Vibrational levels v = 0 to 4 of ²⁹Si³¹P⁺

The ³Π state of ²⁹Si³¹P⁺, not rotating and with electron spin ignored, is modelled in cm⁻¹ on the whole line by

H = −3.254 d²/dx² + V, V = 23750y² + 800y³ − 2200y⁴ − 2400y⁵ + 2800y⁶, y = 1 − e⁻ˣ < 1.

Here x = 1.7(r − 2.098) for a bond length r in Å, and the reduced mass 14.971 u gives the kinetic coefficient K = 3.254. V was fitted to CCSD(T)/def2-TZVPP energies from 1.86 to 2.44 Å (rms error 3 cm⁻¹ about its unrounded minimum) and made to keep a single well outside that range; the rounded numbers define H.

Enclose the eigenvalues E₀ < … < E₄. Could a single Morse curve have these 5 levels? All claims are about this model, not about experiment.

Bounds, including derived ones and any figure marked "at least", are rounded outwards (lower ones down, upper ones up). Unless stated otherwise, widths and differences come from the printed numbers.

A lower bound on E₄ from a trial function needs one on E₅ first. The Morse curve M = 22740y² lies under V, since V − M ≈ 1010y² + 800y³ − 2200y⁴ − 2400y⁵ + 2800y⁶ is never negative for y ≤ 1 (Sturm's theorem). Its levels, 544.044(v + ½) − 3.254(v + ½)², are lower bounds by the min–max principle: E₀ ≥ 271.2, E₁ ≥ 808.7, E₂ ≥ 1339.7, E₃ ≥ 1864.2, E₄ ≥ 2382.3 and E₅ ≥ 2893.8.

As trial functions take φ_v = exp(−(84.67 − v)x − 85.1e⁻ˣ) L_v^(169.34 − 2v)(170.2e⁻ˣ), with L a Laguerre polynomial. They are the eigenfunctions of a Morse curve close to 23566(y + 0.000823)², and their mean energies ε and variances σ² are rational. Kato's inequalities, ε − σ²/(β − ε) ≤ E_v ≤ ε + σ²/(ε − α) for E_(v−1) ≤ α < ε < β ≤ E_(v+1), pass each level's best bound so far to its neighbour. Going down, the first step is 2430.40137 − 17.854/(2893.8 − 2430.40137) for E₄. Going up from E₀ ≤ 277.0021, the first step is 825.92475 + 8.6823/548.92265 for E₁.

v | ε | σ² | lower | upper
0 | 277.00204 | 5.265 | 276.9924 | 277.0021
1 | 825.92475 | 8.6823 | 825.9087 | 825.9406
2 | 1367.78856 | 8.4618 | 1367.7727 | 1367.8042
3 | 1902.60902 | 10.521 | 1902.5890 | 1902.6287
4 | 2430.40137 | 17.854 | 2430.3628 | 2430.4353

Lehmann's method uses all functions at once: if (H − λ)(H − 2893.8) is negative on a j-dimensional space, at least j levels lie between λ and 2893.8, and as at most 5 lie below that, E_(5−j) > λ. Take exp(−(80.67 + k)x − 85.1e⁻ˣ) for k = 0, …, N − 1, which span φ₀ to φ₄ at N = 5. With Ritz values from above, the widths, in parts per million of the fundamental (548.9 cm⁻¹), are as follows. The first row is the table above, and the others are taken before rounding. Only the first row's time includes optimizing the exponents.

functions | E₀ | E₁ | E₂ | E₃ | E₄ | time
one each | 18 | 58 | 57 | 72 | 130 | 500 ms
N = 5 | 0.039 | 1.2 | 5.1 | 15 | 62 | 7 ms
N = 9 | <0.001 | <0.001 | <0.001 | 0.049 | 4.9 | 10 ms
N = 13 | <0.001 | <0.001 | <0.001 | <0.001 | <0.001 | 10 ms

Combining the same 5 functions divides the width by 460 for E₀, and by 2.1 for E₄. For v = 1 and 2, ε is provably below E_v (by up to 0.0011), so the mean alone would have been a false upper bound. The best of these enclosures for ²⁹Si³¹P⁺, rounded outwards, are:

v | E_v | E_v − 2E_(v−1) + E_(v−2)
0 | [276.99434, 276.99435] | –
1 | [825.92528, 825.92529] | –
2 | [1367.78967, 1367.78968] | [−7.06657, −7.06653]
3 | [1902.60626, 1902.60627] | [−7.04782, −7.04778]
4 | [2430.39232, 2430.39233] | [−7.03055, −7.03051]

A Morse spectrum has equal second differences, so these levels are not one. Extrapolating it from the lowest three gives 6E₂ − 8E₁ + 3E₀ for v = 4. That lies in [2430.31872, 2430.31889], and is too low by at least 0.073 cm⁻¹.

Gaps and ratios use the printed bounds unless stated. Intermediate decimals and uncertified values are each rounded from full precision.